Frustrating spins 1/2 on a 13-site fragment of the face-centred cubic lattice

All 13 sites have spin s = 1/2. H = Σ J Sᵢ·Sⱼ over 22 bonds:
J = 3 on 1–8, 1–9, 2–4, 3–4, 4–5, 4–6, 7–12, 7–13
J = 1 on 1–2, 1–3, 4–10, 4–11, 5–7, 6–7
J = x on 2–8, 2–10, 3–9, 3–11, 5–10, 5–12, 6–11, 6–13
As x rises from 0, bound the first point x* at which the ground state's total spin changes.

Bounds are rounded outwards (lower ones down, upper ones up), and the intercepts and slopes of the states' lines are rounded up. Percentages come from the printed bounds.

Write H = A + xB. For x ≤ 0, Lieb–Mattis applies to the sublattices {1,4,7} and {2,3,5,6,8…13}, of spins 3×1/2 = 3/2 and 10×1/2 = 5, so S = 7/2. Let E be the lowest energy with S = 7/2, and F that of the other 6 sectors. Certified diagonalization (0.2 s) gives, at x = 0:
S | multiplets | energy ≥ | slope ⟨B⟩ ≤
1/2 | 429 | −10.257 | −0.334
3/2 | 572 | −10.748 | 0.347
5/2 | 429 | −11.105 | 1.274
7/2 | 208 | −11.399 | 1.753
9/2 | 65 | −6.218 | 1.825
11/2 | 12 | −0.981 | 1.872
13/2 | 1 | 7.499 | 2.001

Split B into solvable pieces, with S(…) summing spins:
  S₂·S(8,10) ≥ −(1/2)×(1 + 1) = −1; likewise S₃·S(9,11), S₅·S(10,12) and S₆·S(11,13)
So B ≥ −4×1 = −4. By Weyl, F ≥ −11.105 − 4x while E's state at x = 0 gives E ≤ −11.398 + 1.753x, so x* ≥ 0.293/5.753 ≥ 0.0509.

E and F are concave, so they lie above their chords and below their states' lines ⟨A⟩ + x⟨B⟩. The spin holds while one of E's lines is under F's chords, and has changed once one of F's lines is under E's chords. A coarse scan first finds the spin changed at x = 0.5, so start there.
x = 0.5: E ≥ −10.533 with line −11.386 + 1.71x, and F ≥ −10.985 (S = 3/2) with line −10.313 − 1.341x.
  −11.398 + 1.753x minus F's chord is −0.293 at 0 and 0.4635 at 0.5, so x* ≥ 0.5×0.293/0.7565 ≥ 0.19.
  −10.313 − 1.341x minus E's chord is 1.086 at 0 and −0.4505 at 0.5, so x* ≤ 0.5×1.086/1.5365 ≤ 0.36.
x = 0.3: E ≥ −10.876 with line −11.394 + 1.729x, and F ≥ −10.819 (S = 5/2) with line −10.986 + 0.561x.
  [0, 0.3] is safe: at worst, at 0.3, −10.875 < −10.819.
  −11.394 + 1.729x minus F's chord is −0.0563 at 0.3 and 0.4555 at 0.5, so x* ≥ 0.3 + 0.2×0.0563/0.5118 ≥ 0.322.
  −10.986 + 0.561x minus E's chord is 0.0583 at 0.3 and −0.1725 at 0.5, so x* ≤ 0.3 + 0.2×0.0583/0.2308 ≤ 0.351.
x = 0.36: E ≥ −10.7724 with line −11.3926 + 1.7231x, and F ≥ −10.8283 (S = 3/2) with line −10.518 − 0.8615x.
  −11.3926 + 1.7231x minus F's chord is −0.05667 at 0.3 and 0.056016 at 0.36, so x* ≥ 0.3 + 0.06×0.05667/0.112686 ≥ 0.3301.
  −10.518 − 0.8615x minus E's chord is 0.09955 at 0.3 and −0.05574 at 0.36, so x* ≤ 0.3 + 0.06×0.09955/0.15529 ≤ 0.3385.
x = 0.335: E ≥ −10.8155 with line −11.3933 + 1.7253x, and F ≥ −10.8079 (S = 3/2) with line −10.5508 − 0.7671x.
  [0.3, 0.335] is safe: at worst, at 0.335, −10.815 < −10.808.
  −11.3926 + 1.7231x minus F's chord is −0.0074615 at 0.335 and 0.056016 at 0.36, so x* ≥ 0.335 + 0.025×0.0074615/0.0634775 ≥ 0.3379.
  −10.5508 − 0.7671x minus E's chord is 0.0077215 at 0.335 and −0.054556 at 0.36, so x* ≤ 0.335 + 0.025×0.0077215/0.0622775 ≤ 0.3381.

So 0.3379 ≤ x* ≤ 0.3381. The width is 0.059% of the lower end, and Weyl's bound reached 15% of that end. To first order in x, S = 3/2 would cross at (−10.748 + 11.399)/(1.753 − 0.347) ≈ 0.463. Classical spins start to cant near 0.429. Further diagonalization finds a ground state with S = 3/2 at x = 0.339 and 0.5; S = 1/2 at x = 1, 1.5, 2, 3, 5 and 10.